Moment hierarchy for the spin-1/2 Heisenberg model on the staggered dimer square lattice, J = (1, 0.8, 0.5)

Spins 1/2 sit on the infinite staggered dimer square lattice. Its 2D cell has two sites (A1, A2), and A2(−1,1) is A2 shifted by (−1,1) cells. Each cell's four bonds form three symmetry classes:
class 1, J₁ = 1: A1–A2 (making dimers)
class 2, J₂ = 0.8: A1–A2(−1,1) (making dimers)
class 3, J₃ = 0.5: A1–A2(−1,0), A1–A2(0,1) (making chains)
H = Σ J Sᵢ·Sⱼ counts each bond once, with ħ = 1. Bound the ground-state energy per site, e.

Bounds and proved ranges are rounded outwards (lower ends down, upper ends up), and a tiny safety margin can shift even round values. Gaps and percentages come from the printed numbers.

Let c₁, c₂, c₃ be the means of ⟨S·S⟩ over each class. Then e = 0.5 c₁ + 0.4 c₂ + 0.5 c₃. Squares give a first bound. Their four-spin terms cancel by S×S = iS, and an unbonded pair is given its extreme S·S.
Let S be A1's spin, and L₁ the spin of A2, L₂ the spin of A2(−1,1) and L₃ the sum over A2(−1,0), A2(0,1). For U = −2.07 S − 0.5 L₁ − 0.37 L₂ − 0.21 L₃ + iS×(L₁ + 0.74 L₂ + 0.42 L₃) and V = 1.04 + S·(L₁ + 0.74 L₂ + 0.42 L₃),
  0 ≤ U†·U + V² = 4.295275 + 6.29 S·L₁ + 5.0394 S·L₂ + 3.129 S·L₃ + L₁² + 1.48 L₁·L₂ + 0.84 L₁·L₃ + 0.5476 L₂² + 0.6216 L₂·L₃ + 0.1764 L₃².
On average S·L₁ = c₁, S·L₂ = c₂, S·L₃ = 2c₃, L₁² = 0.75, L₁·L₂ ≤ 0.25, L₁·L₃ ≤ 0.5, L₂² = 0.75, L₂·L₃ ≤ 0.5 and L₃² ≤ 2, so 6.29 c₁ + 5.0394 c₂ + 6.258 c₃ ≥ −6.909575.
Multiplying by 0.07949 gives e ≥ −0.54925 + R, with the remainder R = 0.000008 c₁ − 0.00059 c₂ + 0.00256 c₃ (rounded away from zero). Since c₁ ≥ −3/4, c₂ ≤ 1/4 and c₃ ≥ −3/4, R ≥ −0.00208. So e ≥ −0.5514.

Any state bounds e from above. These repeat a unit along the given cell vectors, perhaps with commuting or disjoint gates on top, so that interval arithmetic can evaluate them on the infinite lattice.
optimized unit | repeated by | e ≤
two unentangled spins | (1,0) (0,1) | −0.35 + 10⁻⁶
two spins with 4 commuting gates exp(−iθSᶻSᶻ), one a bond, in local axes | (1,0) (0,1) | −0.4625
one 16-site cluster | (3,−2) (1,2) | −0.4550
one 14-site cluster joined by two 4-site and two 3-site gates | (3,−4) (1,1) | −0.4751

The matrix ⟨P†Q⟩ over any list of operators is positive semidefinite in every state. A ground state averaged over symmetries keeps its energy, so entries can be equated under translations and 4 point operations, and many vanish or coincide by spin symmetries and time reversal. Optimizing over the remaining entries, or moments, is a semidefinite program, whose dual certificate is verified in interval arithmetic. The list is centred on A1, with 1 included, and reach is the sum of an operator's sites' distances from the centre, in bonds. For example, with A1, A2, A2(−1,1) as sites 0 to 2, the matrix's real part, summed over components, includes
P \ Q | S₀ | S₁ | S₂ | iS₀×S₁ | iS₀×S₂
S₀ | 3/4 | c₁ | c₂ | −c₁ | −c₂
S₁ | c₁ | 3/4 | ⟨S₁·S₂⟩ | c₁ | 0
S₂ | c₂ | ⟨S₁·S₂⟩ | 3/4 | 0 | c₂
iS₀×S₁ | −c₁ | c₁ | 0 | 3/8 − (1/2)c₁ | (1/2)⟨S₁·S₂⟩
iS₀×S₂ | −c₂ | 0 | c₂ | (1/2)⟨S₁·S₂⟩ | 3/8 − (1/2)c₂

rung | operators added (how many) | moments | e ≥ | relative gap to −0.4751 | uncertified c₁, c₂, c₃ | seconds
1 | Sᵢ to reach 1 (5) | 6 | −1.0501 | 121% | −0.750, −0.750, −0.750 | <0.1
2 | Sᵢ to reach 5 (61) | 90 | −1.0501 | 121% | −0.750, −0.750, −0.750 | <0.1
3 | Sᵢ·Sⱼ on bonds to reach 7 (64) | 234 | −0.7011 | 48% | −0.520, −0.479, −0.499 | 0.2
4 | Sᵢ×Sⱼ on bonds to reach 5 (36) | 383 | −0.5127 | 7.9% | −0.459, −0.374, −0.267 | 0.3
5 | rank-2 SᵢSⱼ on bonds to reach 5 (36) | 383 | −0.5127 | 7.9% | −0.459, −0.374, −0.267 | 0.3
6 | products of spins two steps apart to reach 2 (42) | 775 | −0.5069 | 6.7% | −0.452, −0.379, −0.258 | 0.9
7 | three-spin products to reach 3 (72) | 1309 | −0.5027 | 5.8% | −0.451, −0.361, −0.265 | 2
8 | Sᵢ to reach 8 (145); Sᵢ·Sⱼ on bonds to reach 11 (144); Sᵢ×Sⱼ on bonds to reach 11 (144); rank-2 SᵢSⱼ on bonds to reach 11 (144); products of spins two steps apart to reach 6 (282); three-spin products to reach 5 (136) | 6748 | −0.4968 | 4.6% | −0.449, −0.353, −0.263 | 140
Rank 2 is the symmetric traceless part of the tensor product, and pairs two steps apart get all three products. Three-spin products live on connected triples, as Sᵢ(Sⱼ·Sₖ) and Sᵢ·(Sⱼ×Sₖ). The levels of a two-arm star require c₁ + c₃ ≥ −1, but rungs 1, 2 and 3 have −1.500, −1.500 and −1.019. Rung 4 has −0.726.

Starting from rung 7's −0.5027, each group of operators is either dropped or extended by one shell, and the extensions' gains were used to choose rung 8:
operators | e ≥ if dropped | next reach (how many) | moments | e ≥ if extended
Sᵢ | −0.5085 | 6 (85) | 1595 | −0.5024
Sᵢ·Sⱼ on bonds | −0.5029 | 9 (100) | 1487 | −0.5025
Sᵢ×Sⱼ on bonds | −0.5087 | 7 (64) | 1591 | −0.5010
rank-2 SᵢSⱼ on bonds | −0.5027 | 7 (64) | 1591 | −0.5027
products of spins two steps apart | −0.5043 | 4 (138) | 1913 | −0.5010
three-spin products | −0.5069 | 4 (88) | 1537 | −0.5024
Dropping Sᵢ×Sⱼ on bonds costs most, 0.006 or 22% of that rung's gap. Adding Sᵢ·Sⱼ on bonds gained 0.349 at first, but only 0.0002 of that is lost by dropping them now.

Rung 8 raises the −0.5514 worked out above to −0.4968, with a separate certificate that isn't printed. So −0.4968 ≤ e ≤ −0.4751, which is 0.1251 to 0.1468 below the unentangled state's −0.35. Quantum Monte Carlo on 968 sites at temperature 1/40 gives an uncertified −0.4842 ± 0.0001, 58% of the way from the lower bound to the upper. Minimizing and maximizing a mean under rung 7 and e ≤ −0.4751 bounds it too.
symmetry-averaged mean | rung 8, uncertified | best trial state | proved range
c₁ | −0.449 | −0.442 | −0.620 to −0.274
c₂ | −0.353 | −0.335 | −0.529 to −0.175
c₃ | −0.263 | −0.240 | −0.373 to −0.126
S·S on A1–A1(1,0) (2 steps) | 0.187 | not run | 0.094 to 0.237
S·S on A1–A1(1,1) (2 steps) | 0.148 | not run | −0.088 to 0.234
S·S on A1–A2(1,0) (3 steps) | −0.169 | not run | −0.295 to −0.002
S·S on A1–A2(−2,0) (3 steps) | −0.146 | not run | not run
S·S on A1–A1(2,0) (4 steps) | 0.144 | not run | not run

At other values of the spin S, rung 7 and a state with commuting gates, its repeating unit and angles chosen afresh for each row, give these bounds, beside the rung's uncertified means, all divided by S²:
S | e/S² ≥ | e/S² ≤ | relative gap | c₁ | c₂ | c₃ | S·S on A1–A1(1,0)
1 | −1.6802 | −1.6064 | 4.6% | −1.34 | −1.22 | −1.05 | 0.87
3/2 | −1.5799 | −1.5341 | 3.0% | −1.21 | −1.14 | −1.04 | 0.92
2 | −1.5323 | −1.4993 | 2.2% | −1.15 | −1.10 | −1.03 | 0.94
5/2 | −1.5046 | −1.4788 | 1.7% | −1.12 | −1.08 | −1.02 | 0.95
3 | −1.4865 | −1.4653 | 1.4% | −1.10 | −1.07 | −1.02 | 0.96